O(3) quantum rotors on the honeycomb bilayer

Each site of the infinite honeycomb bilayer (one layer directly above the other) has a unit vector n with 3 components, whose squared angular momentum L² has levels l(l + 1). A site has 3 in-plane bonds and 1 interlayer bond.
H = ½ Σ L_i² − 2 Σ_in-plane n_i·n_j − Σ_interlayer n_i·n_j.
Bound the ground-state energy per site, e.

Bounds are rounded outwards (lower ones down, upper ones up). Gaps come from the printed bounds.

Write the coupling as −(7/2)n·γn, where the matrix γ has 2/7 on in-plane bonds and 1/7 on interlayer bonds. Then −1 ≤ γ ≤ 1, and dropping L² gives e ≥ −7/2. Next give each bond the share |γ_ij| of its ends' kinetic energy. Its ground state is rotation invariant, and there it is |γ_ij| times the pendulum L² − 7 cos θ, with cos θ = n_i·n_j, which is tridiagonal on the zonal harmonics C_l, since cos θ C_l = ((l + 1)C_(l+1) + l C_(l−1))/(2l + 1). Its off-diagonal entries are negative, so putting any positive numbers in place of the C_l bounds it by the least ratio of a row's value to its C_l. Successive ratios C_l/C_(l−1) = 0.54, 0.313, 0.198, 0.157, 1, 1, … give at least −3.787. The shares add up to ½ per site, so e ≥ −1.894.

Completing a square gives L_i² ≥ div F_i − F_i² for any tangent field F_i. For a matrix B = b(γ), let F_i be the part of (Bn)_i tangent to the sphere, and s = n_i·(Bn)_i. Then L_i² ≥ 2(B_ii − s) + s² − (Bn)_i², and s² − 2s ≥ −1. What is left of H is a quadratic form in unit vectors, which its extreme eigenvalue bounds, so
e ≥ tr b − 1/2 − ½ max(b² + 7γ),
with the trace taken per site and the maximum over −1 ≤ γ ≤ 1. Closed walks, with steps u = 2/7 and v = 1/7, give tr γ² = 3u² + v² = 13/49, tr γ⁴ = 15u⁴ + 18u²v² + v⁴ = 313/2401 and tr γ⁶ = 93u⁶ + 225u⁴v² + 45u²v⁴ + v⁶ ≈ 0.0827, while tr γ = tr γ³ = tr γ⁵ = 0.
b = 2.17 − 1.61γ has tr b = 2.17 and b² + 7γ = 4.7089 + 0.0126γ + 2.5921γ² ≤ 7.314, so e ≥ −1.987.
b = 2.62 − 1.59γ − 0.75γ² has tr b ≈ 2.42102 and b² + 7γ = 6.8644 − 1.3316γ − 1.4019γ² + 2.385γ³ + 0.5625γ⁴ ≤ 7.079, so e ≥ −1.619.
b = 2.65 − 1.32γ − 0.69γ² − 0.46γ³ has tr b ≈ 2.46694 and b² + 7γ = 7.0225 + 0.004γ − 1.9146γ² − 0.6164γ³ + 1.6905γ⁴ + 0.6348γ⁵ + 0.2116γ⁶ ≤ 7.033, so e ≥ −1.550.
The spherical model's b = √(7 − 7γ) has tr b ≥ 2.5334 by Gauss quadrature, so e ≥ −1.467, which is the spin-wave energy less 1/2, but for rounding and the error of that quadrature.

From above, independent rotors with |ψ|² = exp(κ cos θ) have ⟨cos θ⟩ = m(κ) = coth κ − 1/κ and energy ¼κm − (7/2)m². At κ = 4.7, m = 0.7874 and e ≤ −1.244. The bound from a Jastrow state, |ψ|² = exp(−0.52 × potential energy), is only −0.499.

The table collects the lower bounds, by the degree of b. Gaps to −1.244 are relative to the best trial state's |e|, 1.244.
method | e ≥ | gap | seconds
single bonds | −1.894 | 52% | –
degree 1 | −1.987 | 60% | 0.006
degree 2 | −1.619 | 30% | 0.01
degree 3 | −1.550 | 25% | 0.01
degree 5 | −1.488 | 20% | 0.02
degree 8 | −1.474 | 18% | 0.07
square root | −1.467 | 18% | 0.1
So −1.467 ≤ e ≤ −1.244. Second-order perturbation theory gives −(3/2 × 4 + 1/2 × 1)/6 ≈ −1.083, above a trial state. Spin waves give −7/2 + 2.534 ≈ −0.97, above a trial state.

With the coupling scaled, and the better lower bound's gap relative to the size of the upper bound:
factor | e ≥ (bonds) | e ≥ (square root) | e ≤ | state | gap
1/8 | −0.0613 | −0.0256 | −0.0161 | Jastrow | 59%
1/4 | −0.222 | −0.109 | −0.058 | Jastrow | 88%
1/2 | −0.697 | −0.459 | −0.285 | product | 61%
2 | −4.614 | −3.918 | −3.642 | product | 7.6%
4 | −10.52 | −9.44 | −9.09 | product | 3.9%
16 | −48.80 | −46.37 | −45.79 | product | 1.3%